Proving the ground-state spin of a seven-site cluster with 12 bonds as the repulsion varies

The seven sites have one orbital each, and the 12 bonds are 1–2–…–7, 1–7, 2–6, 2–7, 3–5, 3–7 and 4–6. The Hamiltonian is H = −t Σ hᵢⱼ + U Σ nᵢ↑nᵢ↓, where hᵢⱼ = Σσ (c†ᵢσ cⱼσ + h.c.) hops along a bond. Here t = −1, so energies are in units of |t|.

E(S) is the finite model's lowest energy with five electrons and total spin S. Which spin is lowest at each point of 0.25 ≤ U ≤ 12?

Lower bounds are rounded down, intervals where the spin is proved are rounded inwards, and those that contain a crossing outwards. Percentages come from the printed intervals.

The one-electron levels are −2.562, −1 (twice), −0.562, 0, 1.562 and 3.562, so five free electrons leave an open shell, with three in the two orbitals at −1. Values on a grid prove nothing in between, but each E is a minimum of functions linear in U, and so is concave. It therefore lies above the chord through any two lower bounds, between their points, and below the straight line ⟨H(U)⟩ of any one trial state, whose slope is that state's number of doubly occupied sites. The lower bounds below come from verified Cholesky factorizations (the numbers of multiplets are 490 for S = 1/2 and 224 for S = 3/2; 0.7 s in all), and the lines from the lowest state at each point, rounded upwards.

U | E(1/2) ≥ | line above E(1/2) | E(3/2) ≥ | line above E(3/2) | other spins ≥
0.25 | −7.8869 | −8.1175 + 0.923U | −7.5654 | −7.6816 + 0.4654U | −5.1232
1.5 | −7.0146 | −7.5502 + 0.3572U | −7.0564 | −7.5837 + 0.3517U | −5.1232
2 | −6.8483 | −7.467 + 0.3095U | −6.8908 | −7.5138 + 0.3116U | −5.1232
3 | −6.5789 | −7.2786 + 0.2333U | −6.6147 | −7.3442 + 0.2432U | −5.1232
4 | −6.3749 | −7.0858 + 0.1778U | −6.3993 | −7.1595 + 0.1901U | −5.1232
5 | −6.2184 | −6.9061 + 0.1376U | −6.2302 | −6.9795 + 0.1499U | −5.1232
6 | −6.0961 | −6.7466 + 0.1085U | −6.0962 | −6.8143 + 0.1198U | −5.1232
6.5 | −6.0449 | −6.6749 + 0.097U | −6.0394 | −6.7383 + 0.1076U | −5.1232
8 | −5.9202 | −6.4891 + 0.0712U | −5.9004 | −6.5377 + 0.0797U | −5.1232
12 | −5.7160 | −6.1538 + 0.0365U | −5.6708 | −6.164 + 0.0412U | −5.1232

The lines above E(1/2) from U = 6.5 and 8 meet at U ≈ 7.2016, at a height of −5.9763. The nearest rival chord, under E(3/2), is at −5.9744 there and clears both ends too, so S = 1/2 on that whole interval. Between U = 12 and 8, the chord under E(3/2) minus the line −6.1538 + 0.0365U above E(1/2) goes from 0.0450 to −0.0386, which gives S = 1/2 from 12 down to 9.85. Between U = 5 and 6, the chord under E(1/2) minus the line −6.9795 + 0.1499U above E(3/2) goes from 0.0116 to −0.0160, which gives S = 3/2 from 5 up to 5.42. The points were chosen one at a time, each near the middle of a long stretch that was still open. Using every interval's chords and the lines from its two ends, they decide this much:

point added | proved | share of the range left open
0.25 and 12 | S = 1/2 on (0.25, 0.67) and (11.64, 12) | 93%
8 | S = 1/2 on (0.25, 0.7), (7.87, 9.38) and (9.85, 12) | 65%
4 | S = 1/2 on (0.25, 0.77), (7.65, 9.38) and (9.85, 12); S = 3/2 on (3.89, 4.31) | 59%
6 | S = 1/2 on (0.25, 0.77), (7.29, 9.38) and (9.85, 12); S = 3/2 on (3.89, 4.47) | 55%
2 | S = 1/2 on (0.25, 0.84), (7.29, 9.38) and (9.85, 12); S = 3/2 on (1.85, 2.56) and (3.49, 4.47) | 45%
5 | S = 1/2 on (0.25, 0.84), (7.29, 9.38) and (9.85, 12); S = 3/2 on (1.85, 2.56) and (3.49, 5.42) | 36%
6.5 | S = 1/2 on (0.25, 0.84), (6.12, 9.38) and (9.85, 12); S = 3/2 on (1.85, 2.56) and (3.49, 5.42) | 26%
1.5 | S = 1/2 on (0.25, 0.87), (6.12, 9.38) and (9.85, 12); S = 3/2 on (1.38, 2.56) and (3.49, 5.42) | 22%
3 | S = 1/2 on (0.25, 0.87), (6.12, 9.38) and (9.85, 12); S = 3/2 on (1.38, 5.42) | 14%

The doublet and the quartet cross somewhere in 0.87 ≤ U ≤ 1.38. At U = 1.5 their lines' slopes are 0.3572 and 0.3517, so raising U favours the quartet. The quartet and the doublet cross somewhere in 5.42 ≤ U ≤ 6.12. At U = 6 their lines' slopes are 0.1198 and 0.1085, so raising U favours the doublet.